Delsarte–Yudin and Cohn–Woo three-point bounds for 34 particles on the sphere S⁷ with the Riesz repulsion 1/√r

N = 34 classical particles lie on the unit sphere in ℝ⁸, and r is the chord between two. The energy E sums 1/√r over all 561 pairs, and E₀ is its minimum.

Bounds are rounded outwards (lower ones down, upper ones up). The percentages that pairs and triples leave or close come from the printed bounds.

With t = x·y = 1 − r²/2, a pair has f(t) = 1/(2 − 2t)^(1/4). The zonal polynomials of S⁷ are P₁ = t, P₂ = (8t² − 1)/7, P₃ = (10t³ − 3t)/7, P₄ = (40t⁴ − 20t² + 1)/21, … By the addition theorem, each structure factor S_k = 1 + (1/17) Σ_pairs P_k(t) is a sum of squares. For h = Σ c_k P_k,
E = 578 c₀ − 17 h(1) + Σ_pairs (f − h) + 17 Σ_(k≥1) c_k S_k,
so E₀ ≥ 578 c₀ − 17 h(1) if h ≤ f and c₁, c₂, … ≥ 0.

Where should h touch f? The uniform moments are ⟨t^j⟩ = 0, 1/8, 0, 3/80, … If S₁ to S_m vanished, a particle's 33 partners would have Σ t^j = 34⟨t^j⟩ − 1 = −1, 13/4, −1, 11/40, … up to j = m. Rule m, the Gauss or Radau quadrature for these sums, puts w partners at each root t of a polynomial. As f's derivatives are nonnegative, its Hermite interpolant there is an h ≤ f. Each has c_k ≥ 0, and proves E₀ ≥ 17 Σ w f. The last column is the rule's own 1 + Σ w P_(m+1)(t), which no real configuration can make negative. All entries are calculated from the unrounded t and w.
m | polynomial | t (w) | f(t) | lower bound | S_(m+1)
1 | 33t + 1 | −1/33 (33) | 0.8346 | 468.23 | −3.7
2 | (t + 1)(128t − 9) | −1 (3.1), 0.070 (29.9) | 0.7071, 0.8564 | 472.54 | −3.0
3 | 100t² + 28t − 9 | −0.471 (11.03), 0.191 (21.97) | 0.7635, 0.8867 | 474.330 | 0.57
At m = 4 the rule needs w = −0.99 at t = −1. Rule 3 has S₅ = 2.0, S₆ = 1.2, S₇ = 0.40, S₈ = 0.97, S₉ = 1.2, and nothing negative up to k = 16, so by duality those degrees add nothing.

For an explicit h of degree 3, round the nodes to −0.5, −0.5, 0.2, 0.2 (doubled where h is tangent). Calculated unrounded and shown to 6 decimals, f's divided differences are
order 0: 0.759836, 0.759836, 0.88914, 0.88914
order 1: 0.126639, 0.18472, 0.277856
order 2: 0.082972, 0.133052
order 3: 0.071542
h = 0.759836 + 0.126639(t + 0.5) + 0.082972(t + 0.5)² + 0.071542(t + 0.5)²(t − 0.2)
= 0.840321 + 0.213189t + 0.140206t² + 0.071542t³
= 0.857847 + 0.234651 P₁ + 0.12268 P₂ + 0.050079 P₃.
Here f − h = (t + 0.5)²(t − 0.2)² f⁽⁴⁾(ξ)/24 ≥ 0, h(1) = 1.26526 and E₀ ≥ 474.32.

Could real particles follow rule 3? Call its shells A, B. The polynomials ℓ_a = Σ ℓ_ak P_k that are 1 on shell a and 0 on the others are 0.2886 − 1.5103 P₁, 0.7114 + 1.5103 P₁. Sums of their products would be uniform averages, so a pair in shell c, at t, would carry 34 Σ ℓ_ak ℓ_bk P_k(t)/n_k − ℓ_a(1)δ_bc − ℓ_b(1)δ_ac triangles with the other sides a and b, where n_k = 1, 8 counts harmonics. The table uses the unrounded t and ℓ.
ab on c | Gram determinant | count
AA on A | 0.125 | 0.708
AB on A | 0.604 | 9.325
BB on A | 0.671 | 12.643
AA on B | 0.604 | 4.683
AB on B | 0.671 | 6.349
BB on B | 0.904 | 14.618
The counts aren't all integers. About one particle, each of its B partners would see others at azimuthal cosines −0.527 (×6.349), 0.16 (×14.618), so (from the unrounded values) their structure factors on S⁶ would start 0, 0, 0.2, 0.93, 1.91, 0.93.

For three distinct particles x, y, z let u = x·y, v = x·z, p = y·z − uv and q = (1 − u²)(1 − v²). The zonal polynomials of the azimuths about x become Q₀ = 1, Q₁ = p, Q₂ = (7p² − q)/6, Q₃ = (3p³ − pq)/2, Q₄ = (33p⁴ − 18p²q + q²)/16, Q₅ = (143p⁵ − 110p³q + 15pq²)/48, … Averaged over triples, M_k[i, j] = 32⟨u^i v^j Q_k⟩ + ⟨u^(i+j) (1 − u²)^k⟩ is positive semidefinite, by the same addition theorem, and the Gram determinant requires q ≥ p². A semidefinite program adds this up to total degree D, and interval arithmetic verifies its bound.
D | moments | nearest shells t (w) with w > 0.06, uncertified | lower bound | seconds
6 | 22 | −0.47 (11), 0.19 (22) | no gain | 0.07
8 | 40 | −0.47 (11), 0.19 (22) | no gain | 0.2
10 | 66 | −0.47 (11), 0.19 (22) | no gain | 0.4
12 | 101 | −0.47 (11), 0.19 (22) | no gain | 1.1

The best of 1000 numerical descents has, numerically, 6 kinds of site (12 + 8 + 6 + 4 + 2 + 2), with t from −0.773 to 0.303. Its verified energy gives 474.330 ≤ E₀ ≤ 474.461. Random positions average 483.626, so the correlation energy (the amount that the upper bound saves) is 9.165. Pairs alone leave 1.4% of the correlation energy. Triples close 0% of that at D = 6, 0% at D = 8, 0% at D = 10 and 0% at D = 12, leaving 1.4%.